Two bosons in a row of four wells, in one dimension

Two bosons (ħ = m = 1) move in the continuum on the whole line, in the potential v(x) = −2/cosh²(x + 3) − 3/cosh²(x + 1) − 2.5/cosh²(x − 1) − 2/cosh²(x − 3). They have the softened dipolar repulsion w(r) = 2/(r² + 1)^(3/2). E is the lowest level, and E′ the second level.

Bounds, including those on v, orbital energies and Onsager's cost, are rounded outwards (lower ones down, upper ones up). Tabulated gaps come from the printed numbers.

Cutting the line at ±8 with Neumann conditions can only lower E, and v ≥ −0.001 outside. With one or two particles out there, their repulsion dropped and the rest bounded as below, the energy is at least −2.619 − 0.001 = −2.620 or −2 × 0.001 = −0.002. So a lower bound for |x| < 8 holds on the whole line, up to −2.620.

Inside the cuts, orbitals 1 to 5 have energies of at least −2.619, −2.116, −1.609, −1.315, −0.690. Dropping w gives E ≥ −2 × 2.619 = −5.238.

Onsager: w is positive definite, so the two particles with countercharges 0.2, 0.7, 0.5 and 0.2 at −3, −1, 1 and 3 have energy ≥ 0, self-terms included. In place of their repulsion, v gains 0.2w(|x + 3|) + 0.7w(|x + 1|) + 0.5w(|x − 1|) + 0.2w(|x − 3|), at a cost of ½(2 + 0.2² + 0.7² + 0.5² + 0.2²)w(0) + 0.59w(2) + 0.24w(4) + 0.04w(6) ≤ 2.933. The new levels inside the cuts give E ≥ −2 × 1.538 − 2.933 = −6.009, worse than dropping w.

A preliminary trial state gives E ≤ −4.62. Bazley's inequality w ≥ P[P(w + c)⁻¹P]⁻¹P − c holds for any projection P and shift c > 0. If P keeps the orbital products with energy under the cutoff −4.62 + c, all others stay at or above −4.62, and a finite matrix gives the bound. For the orbitals (1,1) alone, ⟨w⟩ ≈ 0.961 would become 1/1.123 − 0.3 ≈ 0.590 at c = 0.3. The cutoff −4.32 keeps (1,1) and (1,2), where 1/(w + 0.3) ≈ [[1.123, −0.261], [−0.261, 1.389]]. From unrounded entries and orbital energies, H becomes [[−4.6067, 0.1746], [0.1746, −4.2818]], which gives −4.683. The best trial state's main configurations in the first eight orbitals have these uncertified weights.
orbitals | energy | in that matrix's lowest state | in the best trial state
(1,1) | −2 × 2.619 = −5.238 | 0.8406 | 0.6395
(1,2) | −2.619 − 2.116 = −4.735 | 0.1594 | 0.1603
(2,2) | −2 × 2.116 = −4.232 | left out | 0.0980
(1,3) | −2.619 − 1.609 = −4.228 | left out | 0.0925
(2,4) | −2.116 − 1.315 = −3.431 | left out | 0.0024
(1,5) | −2.619 − 0.690 = −3.309 | left out | 0.0019
(2,3) | −2.116 − 1.609 = −3.725 | left out | 0.0017
all others | – | under 0.0005 | 0.0037

Rayleigh–Ritz with walls at ±8 gives upper bounds, and gaps are relative to w's effect, 0.613.
c | cutoff | Neumann states | lower | upper | gap | time
0.3 | −4.32 | 2 | −4.69 | −4.37 | 52% | 20 ms
1.5 | −3.12 | 9 | −4.6288 | −4.6202 | 1.4% | 20 ms
3 | −1.62 | 25 | −4.6261 | −4.6237 | 0.39% | 20 ms
5 | 0.38 | 63 | −4.62559 | −4.62515 | 0.072% | 30 ms
10 | 5.38 | 175 | −4.625482 | −4.625445 | 0.0060% | 40 ms
30 | 25.38 | 598 | −4.6254753 | −4.6254739 | 0.00023% | 0.30 s
At the fixed cutoff 5.38, c = 0.5 gives −4.6257837, c = 5 gives −4.6255125, c = 10 gives −4.6254819 and c = 11 gives only the omitted states' 5.38 − 11 = −5.62. Altogether −4.6254753 ≤ E ≤ −4.6254739. Even without w, the enclosures of the orbital energies would leave a gap of 6.0×10⁻⁷.

The same method encloses the other states.
state | bound without w (inside the cuts) | main orbitals and weight | lower | upper | minus E
second level | −4.735 | (1,2), 52% | −4.1663100 | −4.1663081 | [0.4591639, 0.4591672]
third level | −4.232 | (1,3), 70% | −3.8448893 | −3.8448859 | [0.7805846, 0.7805894]

Other repulsions give:
w | E | E′ − E
0.2/(r² + 1)^(3/2) | [−5.14455, −5.14453] | [0.48648, 0.48651]
0.5/(r² + 1)^(3/2) | [−5.01839, −5.01838] | [0.46515, 0.46517]
1/(r² + 1)^(3/2) | [−4.84599, −4.84598] | [0.44642, 0.44644]
3/(r² + 1)^(3/2) | [−4.49983, −4.49982] | [0.47144, 0.47146]